Free energy of the spin-½ XXZ model on the hyperkagome lattice at T = 4

The infinite hyperkagome lattice has sites A to F in each cell (x,y,z). The bonds are A–B(1,0,0), A–C, A–D, A–F(0,0,−1), B–C, B–E, B–F(−1,0,−1), C–D, C–E, D–E(0,−1,0), D–F, E–F(0,1,0) and their translates, where a bare letter means cell 0. Each site has Pauli matrices X, Y, Z, and H is the sum of −XᵢXⱼ − YᵢYⱼ − (1/2) ZᵢZⱼ over bonds. Bound f = −T ln tr e^(−H/T) per site.

Bounds are rounded outwards (lower ones down, upper ones up). Gaps and their scale Δ come from the printed numbers, and Δ is rounded up.

Cover the lattice with copies of a tile of N sites. The product of their Gibbs states gives Nf ≤ −T ln tr e^(−H_tile/T) + ⟨cut bonds⟩ (Gibbs–Bogoliubov). For a lower bound, put bonds related by H's symmetries in one class, and divide each coupling in the tile by the share of its class that the tiles keep. H is then the mean of that tiling's symmetric images, and as f is concave in H, Nf is at least the scaled tile's free energy.

The tile 1 = A, 2 = B, 3 = C, 4 = D, 5 = E, 6 = F has the trace e^(1.96) + 2e^(1.85) + e^(1.51) + 2e^(1.50) + 2e^(1.36) + … ≈ 102.3, and the cut bonds average zero, so f ≤ −3.0852. Scaling 1–3, 2–3, 1–4, 3–4, 2–5, 3–5, 4–6 by 12/7 makes the trace e^(3.37) + 2e^(3.18) + e^(2.58) + 2e^(2.57) + 2e^(2.33) + … ≈ 224.4, so f ≥ −3.6090.

These are the bounds from the most compact tiles found, with times that leave out that search.
N | bonds kept | f ≥ | f ≤ | time
6 | 7 of 12 | −3.6090 | −3.0852 | 0.02 s
12 | 16 of 24 | −3.5270 | −3.1307 | 2 s

Now order the sites by z, then y, then x, then letter. Give each a shield, a few earlier sites, and let h be its bonds to earlier sites. By strong subadditivity, f is at least the mean over sites of ⟨h⟩ − T[S(site and shield) − S(shield)]. Each term alone is at least −T ln λmax(R), where R is e^(−h/T) traced over the site.
A has the earlier neighbour F(0,0,−1), and R = 2.128. Its shield then grows by E(0,−1,0), A(−1,0,0), F(−1,0,−1), E(1,−1,0).
B has the earlier neighbours A(−1,0,0), F(−1,0,−1), and R has eigenvalues 2.000, 2.284 (×2), 2.480. Its shield then grows by A, E(0,−1,0), F(0,1,−1).
C has the earlier neighbours B, A, and R has eigenvalues 2.000, 2.284 (×2), 2.480. Its shield then grows by E(0,−1,0), F(0,1,−1), F(−1,1,−1).
D has the earlier neighbours C, A, E(0,−1,0), and R has eigenvalues 2.128 (×4), 2.469 (×2), 2.879 (×2). Its shield then grows by F(−1,0,0), F(−1,−1,0).
E has the earlier neighbours C, B, and R has eigenvalues 2.000, 2.284 (×2), 2.480. Its shield then grows by F(0,1,−1), F(−1,1,−1), E(−1,0,0).
F has the earlier neighbours D, E(0,−1,0), and R has eigenvalues 2.000, 2.284 (×2), 2.480. Its shield then grows by F(−1,0,0), F(−1,−1,0), E(1,−1,0).
So −(2/3) ln(2.128 × 2.480 × 2.480 × 2.879 × 2.480 × 2.480) gives f ≥ −3.64. The Markov entropy decomposition instead minimizes that mean over density matrices that agree wherever their images under H's symmetries overlap, with shields grown to k sites. Its gap to the best tiling's f ≤ −3.1307 is given relative to Δ = 0.551, the most that the best lower bound lets f lie below −T ln 2.
k | unknown averages | f ≥ | gap/Δ | time
1 | 17 | −3.4058 | 50% | 0.4 s
2 | 19 | −3.3870 | 47% | 0.3 s
3 | 88 | −3.3304 | 36% | 0.7 s
4 | 340 | −3.3234 | 35% | 2 s
5 | 1498 | −3.3228 | 35% | 13 s

These are some uncertified averages in the density matrices that attain those bounds, with a dash where none of them holds the sites.
average | k = 1 | k = 2 | k = 5
⟨XX⟩ on A, B(1,0,0) | 0.293 | 0.283 | 0.249
⟨ZZ⟩ on A, B(1,0,0) | 0.048 | 0.049 | 0.059
⟨XX⟩ on A, E(0,−1,0) | 0.376 | 0.208 | 0.075
⟨XX⟩ on F(0,0,−1), E(0,−1,0) | – | 0.456 | 0.024
⟨XX⟩ on B, A | 0.512 | 0.515 | 0.075

With translations as the only lattice symmetry, k = 3 gives −3.3355. For comparison, the high-temperature series −T ln 2 − (9/4)T⁻¹ − (5/12)T⁻² + (401/96)T⁻³ is no bound. It is set beside the bounds on f here.
T | k = 3 ≥ | tiles ≤ | series
16 | −11.233 | −11.184 | −11.232
8 | −5.829 | −5.731 | −5.825
4 | −3.331 | −3.130 | −3.296
2 | −2.409 | −2.007 | −2.093
1 | −2.210 | −1.607 | 0.817